²²O in the d5/2–s1/2–d3/2 shell model with a Gaussian force, spin 2

²²O is modelled as six neutrons outside an inert ¹⁶O core, in the finite basis of the orbits 0d5/2, 1s1/2 and 0d3/2 at ε = 0, 0.9 and 5.1 MeV. They interact only through the force v exp(−r₁₂²/(0.6 b)²), for oscillator orbitals of length b, with v = −60 MeV in spin singlets and 12 MeV in triplets. Bound E, the lowest of the 33 levels with spin I = 2.

Bounds are rounded outwards (lower ones down, upper ones up). Gaps come from the printed numbers.

Diagonal elements of the interaction V, in MeV:
d5/2–d5/2, J = 0, 2, 4: −1.99, −0.47, −0.23
d5/2–s1/2, J = 2, 3: −0.68, 0.09
d5/2–d3/2, J = 1…4: 0.15, −0.18, 0.06, −1.08
s1/2–s1/2, J = 0: −1.68
s1/2–d3/2, J = 1, 2: 0.09, −0.43
d3/2–d3/2, J = 0, 2: −1.27, −0.27
Between J = 0 pairs in d5/2, s1/2, d3/2, V ≈ [−1.99, −0.66, −1.75; −0.66, −1.68, −0.54; −1.75, −0.54, −1.27].

Average over all determinants of (d5/2)⁶. Pair counts times means of the unrounded V are 15·(−0.426) for d5/2–d5/2. With Σε = 0, this centroid, taken without regard to spin, is −6.39.

H is the sum over 15 pairs of V + (ε₁ + ε₂)/5, whose lowest eigenvalues are at least −3.209 (J = 0), −1.426 (J = 2), −0.967 (J = 0) and −0.717 (J = 4). So E ≥ 15·(−3.209) ≥ −48.14. By Yang's bound one pair state holds at most 6·8/(2·12) = 2 pairs, so filling the multiplets gives E ≥ 2·(−3.209) + 10·(−1.426) + 2·(−0.967) + 1·(−0.717) ≥ −23.33.

Minimizing ⟨H⟩ over two-body density matrices that obey necessary conditions gives a lower bound. Coupled to good angular momentum, the matrix has 30 entries, with ⟨I²⟩ = 6 (which fixes the spin only on average). D, Q and G require ⟨O†O⟩ ≥ 0 for O = aa, a†a† and a†a, and T1 and T2 require ⟨O†O + OO†⟩ ≥ 0 for a†a†a† and a†a†a, in blocks labelled by the rank of O. Where a row's optimum clearly violates a block not yet imposed, one is named.
conditions | blocks, largest size | E ≥ | gap | violated eigenvalue | time
D | 5, 5 | −28.26 | 601% | G(1): −3.6 | 20 ms
DQ | 10, 5 | −27.27 | 575% | G(1): −2.0 | 20 ms
DG | 11, 8 | −7.12 | 41% | Q(0): −0.13 | 50 ms
DQG | 16, 8 | −6.95 | 36% | T2(1/2): −0.069 | 50 ms
+T1 | 22, 10 | −6.80 | 32% | T2(1/2): −0.022 | 70 ms
+T2 | 29, 32 | −6.73 | 30% | – | 0.2 s
From above, diagonalization (109 states, 10 ms) gives −5.59. So −6.73 ≤ E ≤ −5.59 MeV, with the lower bound from the +T2 row, whose own certificate isn't printed. Gaps to that upper bound are shares of 3.77 MeV, the depth of V's lowest eigenvalue.

In the trial state, the DQG certificate's squares make up its gap of 1.36 MeV (G 90%, Q 7%, D 3%). Of its 6 G blocks, these matter most. Listed, from unrounded values, are the lowest eigenvalue at the DQ optimum, the MeV lost if the block is dropped, its squares' value in the trial state, and the main transitions in its leading square.
block | eigenvalue | loss | value | transitions
(1) | −2.00 | 4.9 | 0.83 | 83% d3/2→d5/2, 6% d5/2→d5/2, 5% s1/2→s1/2
(2) | −1.13 | 0.15 | 0.12 | 83% d3/2→d5/2, 9% d3/2→s1/2
(3) | −1.13 | 0.019 | 0.27 | 42% d3/2→d3/2, 33% d5/2→d5/2, 21% d3/2→d5/2

The orbits' occupations (uncertified), and the number of pairs in the fullest J = 0 state:
optimum | d5/2 | s1/2 | d3/2 | pairs
DQ | 3.00 | 1.00 | 2.00 | 7.80
DQG | 4.89 | 0.93 | 0.18 | 1.21
+T1 | 4.85 | 0.98 | 0.17 | 1.19
+T2 | 4.86 | 0.99 | 0.14 | 1.13
diagonalization | 4.75 | 1.16 | 0.08 | 0.64

The lowest level of each of these spins, with the same H, has these two lower bounds and upper bound:
I | DQG | +T2 | E ≤
0 | −7.53 | −7.43 | −7.41
2 | −6.95 | −6.73 | −5.59
4 | −5.22 | −4.76 | −4.52
6 | −1.96 | −0.16 | 0.13
Above the I = 0 level, I = 2 lies at 0.68 to 1.84, I = 4 lies at 2.65 to 2.91 and I = 6 lies at 7.25 to 7.56 MeV. A mixture of the I = 0 and 4 trial states has the same ⟨I²⟩ as I = 2 and an energy of at most −6.54, so no further positivity condition could lift that spin's bound above that energy.